Moment bounds for a square of two-orbital ions with six electrons

The cluster has eight orbitals and six electrons, with model parameters in eV:
- ions A, B, C and D: orbitals a and b at ε = 0; U = 3, J = 0.7
Each atom has Σ εᵢnᵢ + U Σ nᵢ↑nᵢ↓, plus Kanamori's (U − 5J/2)nᵢnⱼ − 2J Sᵢ·Sⱼ + J(c†ᵢ↑c†ᵢ↓cⱼ↓cⱼ↑ + h.c.) for each pair of its orbitals. The hopping −t Σσ (c†ᵢσ cⱼσ + h.c.) has t = 0.8 for A(a)–B(a), B(a)–C(a), C(a)–D(a) and A(a)–D(a); t = 0.2 for A(b)–B(b), B(b)–C(b), C(b)–D(b) and A(b)–D(b).

E(S) is this finite model's lowest energy with total spin S, measured from 1.8 eV, the rounded minimum without hopping. Do high-degree operators on single atoms or bilinears between atoms give the better lower bound?

Bounds are rounded outwards (lower ones down, upper ones up, after a tiny safety margin that can shift even round values). Gaps and percentages come from the printed numbers.

Writing n(s) for n electrons with spin s, the interacting atoms have these lowest energies at and near their fillings:
- A, B, C and D: 0(0) at 0; 1(1/2) at 0; 2(0) at 2.3; 2(1) at 0.9; 3(1/2) at 5.5

Without hopping, a lowest state has 1(1/2) on A, 1(1/2) on B, 2(1) on C and 2(1) on D, at 0.9 + 0.9. With it, numerical eigenvectors give E(0) ≤ −2.4904, E(1) ≤ −2.4398, E(2) ≤ −2.3347 and E(3) ≤ −1.8275. For certified lower bounds we minimize ⟨H⟩ over symmetric moments that make ⟨X†Y⟩ positive semidefinite for X and Y in one list for the whole cluster, in a state annihilated by Σnᵢ − 6, by the total Sᶻ − S and S⁺, and by operators that lead to an impossible sector. The list always has 1, c, c† and the bilinears within each atom.

One route adds the bilinears between atoms, which gives the D, Q and G conditions. The other makes each interacting atom's density matrix positive, and adds the spin-½ parts of its cubic operators c†cc and quintic ones c†c†ccc, with adjoints, in which just one orbital, a hopping one, appears an odd number of times. For example, with A's orbitals numbered in order, the commutator of c₁↑ with that atom's energy is 3n₁↓c₁↑ + 0.9n₂↑c₁↑ + 1.6n₂↓c₁↑ − 0.7S⁻₂c₁↓ + 0.7c†₁↓c₂↓c₂↑. Spin dressing adds Sᶻc↑ + S⁻c↓, with an ion's spin and another atom's hopping electron.

constraints | moments for each S | seconds | E(0) ≥ | E(1) ≥ | E(2) ≥ | gap/|E(0)|
atomic density matrices | 44, 85, 85 | 0.3 | −4.001 | −4.001 | −3.601 | 61%
those + cubic | 100, 197, 197 | 0.4 | −3.098 | −3.046 | −2.768 | 24%
those + cubic + quintic | 220, 437, 437 | 1.2 | −3.025 | −2.964 | −2.695 | 21%
DQG | 114, 260, 260 | 0.9 | −2.963 | −2.829 | −2.4324 | 19%
DQG + atomic density matrices | 117, 265, 265 | 0.9 | −2.944 | −2.812 | −2.4273 | 18%
both routes | 277, 585, 585 | 2.6 | −2.769 | −2.703 | −2.3934 | 11%
both + spin dressing | 365, 773, 773 | 6.1 | −2.634 | −2.597 | −2.3747 | 5.8%

For the singlet, which hopping takes down to −2.49 eV, the two routes do about equally well. The trial states put the triplet 50.6 meV above the singlet, but the best bracket on E(1) is 157.2 meV wide, so the table doesn't prove that order. These are some uncertified optimal moments for S = 0, each rounded on its own, where a hop is Σσ (c†c + h.c.).

mean of | first row | with cubic | DQG | last row | trial state, symmetrized
electrons in A(a) | 0.748 | 0.791 | 0.624 | 0.613 | 0.501
electrons in A(b) | 0.752 | 0.709 | 0.876 | 0.887 | 0.999
spin squared on A | 1.375 | 1.272 | 1.301 | 1.238 | 1.232
hop A(a)–B(a) | 1.000 | 0.928 | 0.843 | 0.861 | 0.877
hop A(b)–B(b) | 1.000 | 0.771 | 0.510 | 0.524 | 0.368
spin product of A and B | −0.705 | −0.517 | −0.524 | −0.549 | −0.642

Scaling every hopping changes the comparison as follows.

S | factor | E(S) ≤ | with cubic | gap | DQG | gap
0 | 0.25 | −0.5296 | −0.648 | 22% | −0.856 | 62%
0 | 0.5 | −1.1294 | −1.394 | 23% | −1.495 | 32%
0 | 2 | −5.8597 | −6.839 | 17% | −6.286 | 7.3%
0 | 4 | −13.3019 | −14.662 | 10% | −13.601 | 2.2%
1 | 0.25 | −0.5080 | −0.644 | 27% | −0.818 | 61%
1 | 0.5 | −1.0920 | −1.382 | 27% | −1.425 | 30%
1 | 2 | −5.7170 | −6.661 | 17% | −6.055 | 5.9%
1 | 4 | −13.0785 | −14.153 | 8.2% | −13.284 | 1.6%
2 | 0.25 | −0.4973 | −0.620 | 25% | −0.716 | 44%
2 | 0.5 | −1.0542 | −1.303 | 24% | −1.208 | 15%
2 | 2 | −5.4387 | −5.899 | 8.5% | −5.5001 | 1.1%
2 | 4 | −12.4045 | −12.706 | 2.4% | −12.4231 | 0.15%